Three bosons on a ring with a well

Three bosons (ħ = m = 1) move in the continuum on a ring of circumference 6, with −3 ≤ x ≤ 3, in the potential v(x) = −2χ[−0.25, 0.25], where χ is 1 on its interval and 0 elsewhere. They have the Rydberg-dressed repulsion w(r) = 2/[1 + (r/2)⁶] along the chord r = (6/π)|sin(πΔx/6)|. E is the lowest level without flux. What does a flux Φ of half a quantum do?

Bounds, including those on w and one-particle levels, are rounded outwards (lower ones down, upper ones up). Tabulated gaps come from the printed numbers.

The lowest one-particle levels are:
Φ | orbital | free wavenumber | energy to first order in v | certified at least
0 | 1 | 0 | 0 − 0.167 | −0.387
0 | 2, 3 | ±(1/3)π | 0.548 − 0.167 ± 0.159 | 0.295, 0.540
0 | 4, 5 | ±(2/3)π | 2.193 − 0.167 ± 0.138 | 1.931, 2.161
½ | 1, 2 | ±(1/6)π | 0.137 − 0.167 ± 0.165 | −0.370, 0.134
Dropping w gives E ≥ −3 × 0.387 = −1.161, and w ≥ w(6/π) ≥ 1.137 for each of three pairs raises that to 2.250.

A preliminary trial state gives E ≤ 4.04. Bazley's inequality w ≥ P[P(w + c)⁻¹P]⁻¹P − c holds for any projection P and shift c > 0. If P keeps the orbital products with energy under the cutoff 4.04 + 3c, all others stay at or above 4.04, and a finite matrix gives the bound. Projected singly, the pairs in the orbitals (1,1,1), even or odd under exchange, would trade means for harmonic means:
pair | number | ⟨w⟩ | 1/⟨1/(w + 0.7)⟩ − 0.7
(1,1) even | 3 | 1.880 | 1.855
First order is about −1.161 + 3 × 1.880 ≈ 4.479. The cutoff 6.14 keeps 45 states and gives 4.035. The best trial state's main configurations in the first eight orbitals have these uncertified weights.
orbitals | energy | in that matrix's lowest state | in the best trial state
(1,1,1) | −3 × 0.387 = −1.161 | 0.5137 | 0.5141
(1,1,2) | −2 × 0.387 + 0.295 = −0.479 | 0.4539 | 0.4537
(1,3,3) | −0.387 + 2 × 0.540 = 0.693 | 0.0187 | 0.0186
(1,1,4) | −2 × 0.387 + 1.931 = 1.157 | 0.0055 | 0.0054
(1,2,2) | −0.387 + 2 × 0.295 = 0.203 | 0.0051 | 0.0050
(1,4,4) | −0.387 + 2 × 1.931 = 3.475 | 0.0009 | 0.0009
(1,5,5) | −0.387 + 2 × 2.161 = 3.935 | 0.0008 | 0.0008
all others | – | 0.0014 | 0.0015

Rayleigh–Ritz gives upper bounds, and gaps are relative to w's effect, 5.20.
c | cutoff | states | lower | upper | gap | time
0.7 | 6.14 | 45 | 4.0353 | 4.0366 | 0.025% | 30 ms
3 | 13.04 | 114 | 4.03600 | 4.03627 | 0.0052% | 30 ms
10 | 34.04 | 422 | 4.03603 | 4.03626 | 0.0044% | 90 ms
20 | 64.04 | 1031 | 4.03603 | 4.03626 | 0.0044% | 0.47 s
So 4.03603 ≤ E ≤ 4.03626. Even without w, the enclosures of the orbital energies would leave a gap of 0.00033. The trial state has ⟨Σw⟩ ≈ 4.82 and largest natural occupations 2.734, 0.224, 0.038, 0.002.

The same method encloses the other state.
state | bound without w | main orbitals and weight | lower | upper | minus E
lowest level at Φ = ½ | −1.110 | (1,1,2), 89% | 4.26184 | 4.26210 | [0.22558, 0.22607]
The flux raises the ground state by between 0.22558 and 0.22607.

Other repulsions give:
w | ground state at Φ = 0 | at Φ = ½ | shift
0.2/[1 + (r/2)⁶] | [−0.59965, −0.59932] | [−0.53304, −0.53269] | [0.06628, 0.06696]
0.5/[1 + (r/2)⁶] | [0.22698, 0.22729] | [0.32816, 0.32852] | [0.10087, 0.10154]
1/[1 + (r/2)⁶] | [1.55375, 1.55402] | [1.74887, 1.74920] | [0.19485, 0.19545]
3/[1 + (r/2)⁶] | [6.41245, 6.41267] | [6.61186, 6.61212] | [0.19919, 0.19967]